A sum of squares for free fermions on a star with five arms

The c are fermion operators, and n = c†c. There are N particles. Enclose the lowest eigenvalue E₀ of
  (a) H = n₁ − (2c†₁c₂ + 2c†₁c₃ + 2c†₁c₄ + 2c†₁c₅ + 2c†₁c₆ + h.c.); N = 4
  (b) H = −n₁ − (c†₁c₂ + c†₁c₃ + c†₁c₄ + c†₁c₅ + c†₁c₆ + h.c.); N = 2
  (c) H = 2n₁ − (c†₁c₂ + c†₁c₃ + 2c†₁c₄ + c†₁c₅ + c†₁c₆ + h.c.); N = 4

Bounds are rounded outwards (lower ones down, upper ones up). Unless stated otherwise, percentages come from the rounded numbers as printed.

(a) The aim is to write the energy as a constant plus squares A†A, whose means cannot be negative. H is unchanged by complex conjugation and the site permutations (2 3 4 5 6) and (2 3). Average the ground state over the group that these generate, and write ≃ between operators that then have equal means. Then H ≃ n₁ − 20c†₁c₂. Take
  A₁ = 5c₁ − 2c₂ − 2c₃ − 2c₄ − 2c₅ − 2c₆
    A₁†A₁ = 25n₁ + 4n₂ + 4n₃ + 4n₄ + 4n₅ + 4n₆ − (10c†₁c₂ + 10c†₁c₃ + 10c†₁c₄ + 10c†₁c₅ + 10c†₁c₆ − 4c†₂c₃ − 4c†₂c₄ − 4c†₂c₅ − 4c†₂c₆ − 4c†₃c₄ − 4c†₃c₅ − 4c†₃c₆ − 4c†₄c₅ − 4c†₄c₆ − 4c†₅c₆ + h.c.) ≃ 25n₁ + 20n₂ − 100c†₁c₂ + 80c†₂c₃
  A₂ = 2c†₁ + c†₂ + c†₃ + c†₄ + c†₅ + c†₆
    A₂†A₂ = 9 − 4n₁ − n₂ − n₃ − n₄ − n₅ − n₆ − (2c†₁c₂ + 2c†₁c₃ + 2c†₁c₄ + 2c†₁c₅ + 2c†₁c₆ + c†₂c₃ + c†₂c₄ + c†₂c₅ + c†₂c₆ + c†₃c₄ + c†₃c₅ + c†₃c₆ + c†₄c₅ + c†₄c₆ + c†₅c₆ + h.c.) ≃ 9 − 4n₁ − 5n₂ − 20c†₁c₂ − 20c†₂c₃
Let W = A₁†A₁ + 4A₂†A₂, and compare it with the energy term by term:
operator | coefficient in W | in 9H
c†₁c₂ | −100 + 4·(−20) = −180 | −180
n₁ | 25 + 4·(−4) = 9 | 9
n₂ | 20 + 4·(−5) = 0 | 0
c†₂c₃ | 80 + 4·(−20) = 0 | 0
1 | 4·9 = 36 | 0
So 9H ≃ W − 36. As ⟨W⟩ ≥ 0, E₀ ≥ −4.

For an upper bound, take the state (unnormalized; a ket lists its sites' occupations, and its own creation operators stand in the order of those sites):
  4|111100⟩ − 3|111010⟩ − |111001⟩ + 3|110110⟩ + |110101⟩ − 3|101110⟩ − |101101⟩ − 7|011110⟩ − 4|011101⟩ + 2|011011⟩ − |010111⟩ + |001111⟩ on sites 1, 2, 3, 4, 5 and 6, with ⟨c†₁c₂⟩ = ⟨c†₁c₃⟩ = ⟨c†₁c₄⟩ = 25/117, ⟨c†₁c₅⟩ = 8/39, ⟨c†₁c₆⟩ = 28/117, ⟨n₁⟩ = 46/117
This gives −12·(25/117) − 4·(8/39) − 4·(28/117) = −508/117 from the hopping and 46/117 from the site terms. So ⟨H⟩ = −154/39 ≤ −3.9487.

Hence −4 ≤ E₀ ≤ −3.9487, a gap of 1.2% of the energy that the trial state gains by hopping (4.342). Numerically (uncertified) E₀ ≈ −4.0000, so the upper bound has all of the slack.

(b) Average as before. Then H ≃ −n₁ − 10c†₁c₂. Take
  A₁ = 2c₁ − c₂ − c₃ − c₄ − c₅ − c₆
    A₁†A₁ = 4n₁ + n₂ + n₃ + n₄ + n₅ + n₆ − (2c†₁c₂ + 2c†₁c₃ + 2c†₁c₄ + 2c†₁c₅ + 2c†₁c₆ − c†₂c₃ − c†₂c₄ − c†₂c₅ − c†₂c₆ − c†₃c₄ − c†₃c₅ − c†₃c₆ − c†₄c₅ − c†₄c₆ − c†₅c₆ + h.c.) ≃ 4n₁ + 5n₂ − 20c†₁c₂ + 20c†₂c₃
  A₂ = 3c†₁ + c†₂ + c†₃ + c†₄ + c†₅ + c†₆
    A₂†A₂ = 14 − 9n₁ − n₂ − n₃ − n₄ − n₅ − n₆ − (3c†₁c₂ + 3c†₁c₃ + 3c†₁c₄ + 3c†₁c₅ + 3c†₁c₆ + c†₂c₃ + c†₂c₄ + c†₂c₅ + c†₂c₆ + c†₃c₄ + c†₃c₅ + c†₃c₆ + c†₄c₅ + c†₄c₆ + c†₅c₆ + h.c.) ≃ 14 − 9n₁ − 5n₂ − 30c†₁c₂ − 20c†₂c₃
Let W = A₁†A₁ + A₂†A₂:
operator | in W | in 5H
c†₁c₂ | −20 − 30 = −50 | −50
n₁ | 4 − 9 = −5 | −5
n₂ | 5 − 5 = 0 | 0
c†₂c₃ | 20 − 20 = 0 | 0
1 | 14 | 0
So 5H ≃ W − 14. Thus E₀ ≥ −14/5 = −2.8.

For an upper bound, fill the orthogonal orbitals (4, 0, 1, 3, 3, 1) and (1, 2, 1, −1, −1, 1). Then γᵢⱼ = ⟨c†ᵢcⱼ⟩ is the sum of vᵢvⱼ/|v|² over the orbitals v, so γ₁₁ = 5/9, γ₂₂ = 4/9, γ₃₃ = γ₆₆ = 5/36, γ₄₄ = γ₅₅ = 13/36, γ₁₂ = γ₁₃ = γ₁₄ = γ₁₅ = γ₁₆ = 2/9. This gives −10·(2/9) = −20/9 from the hopping and −5/9 from the site terms. So ⟨H⟩ = −25/9 ≤ −2.7777.

Hence −2.8 ≤ E₀ ≤ −2.7777, a gap of 1.0% of the energy that the trial state gains by hopping (2.222). Numerically E₀ ≈ −2.7913, so the upper bound has 61% of the slack. Of the unrounded lower bound's slack in the ground state, in shares rounded to add up, the squares in turn hold 61%, 39%.

(c) H is unchanged by complex conjugation and the site permutations (2 3 5 6) and (2 3). Average the ground state over the group that these generate, and write ≃ between operators that then have equal means. Then H ≃ 2n₁ − 8c†₁c₂ − 4c†₁c₄. Take
  A₁ = 4c₁ − c₂ − c₃ − 2c₄ − c₅ − c₆
    A₁†A₁ = 16n₁ + n₂ + n₃ + 4n₄ + n₅ + n₆ − (4c†₁c₂ + 4c†₁c₃ + 8c†₁c₄ + 4c†₁c₅ + 4c†₁c₆ − c†₂c₃ − 2c†₂c₄ − c†₂c₅ − c†₂c₆ − 2c†₃c₄ − c†₃c₅ − c†₃c₆ − 2c†₄c₅ − 2c†₄c₆ − c†₅c₆ + h.c.) ≃ 16n₁ + 4n₂ + 4n₄ − 32c†₁c₂ − 16c†₁c₄ + 12c†₂c₃ + 16c†₂c₄
  A₂ = 2c†₁ + c†₂ + c†₃ + 2c†₄ + c†₅ + c†₆
    A₂†A₂ = 12 − 4n₁ − n₂ − n₃ − 4n₄ − n₅ − n₆ − (2c†₁c₂ + 2c†₁c₃ + 4c†₁c₄ + 2c†₁c₅ + 2c†₁c₆ + c†₂c₃ + 2c†₂c₄ + c†₂c₅ + c†₂c₆ + 2c†₃c₄ + c†₃c₅ + c†₃c₆ + 2c†₄c₅ + 2c†₄c₆ + c†₅c₆ + h.c.) ≃ 12 − 4n₁ − 4n₂ − 4n₄ − 16c†₁c₂ − 8c†₁c₄ − 12c†₂c₃ − 16c†₂c₄
Let W = A₁†A₁ + A₂†A₂:
operator | in W | in 6H
c†₁c₂ | −32 − 16 = −48 | −48
c†₁c₄ | −16 − 8 = −24 | −24
n₁ | 16 − 4 = 12 | 12
n₂ | 4 − 4 = 0 | 0
c†₂c₃ | 12 − 12 = 0 | 0
c†₂c₄ | 16 − 16 = 0 | 0
n₄ | 4 − 4 = 0 | 0
1 | 12 | 0
So 6H ≃ W − 12. Thus E₀ ≥ −2.

For an upper bound, take the state:
  2|111100⟩ − 4|111010⟩ − |111001⟩ + 2|110110⟩ − 2|101110⟩ − 7|011110⟩ − 2|011101⟩ + 2|011011⟩ − |010111⟩ on sites 1, 2, 3, 4, 5 and 6, with ⟨c†₁c₂⟩ = ⟨c†₁c₃⟩ = ⟨c†₁c₆⟩ = 14/87, ⟨c†₁c₄⟩ = 10/29, ⟨c†₁c₅⟩ = 4/29, ⟨n₁⟩ = 1/3
This gives −6·(14/87) − 4·(10/29) − 2·(4/29) = −76/29 from the hopping and 2·(1/3) = 2/3 from the site terms. So ⟨H⟩ = −170/87 ≤ −1.9540.

Hence −2 ≤ E₀ ≤ −1.9540, a gap of 1.8% of the energy that the trial state gains by hopping (2.621). Numerically E₀ ≈ −2.0000, so the upper bound has all of the slack.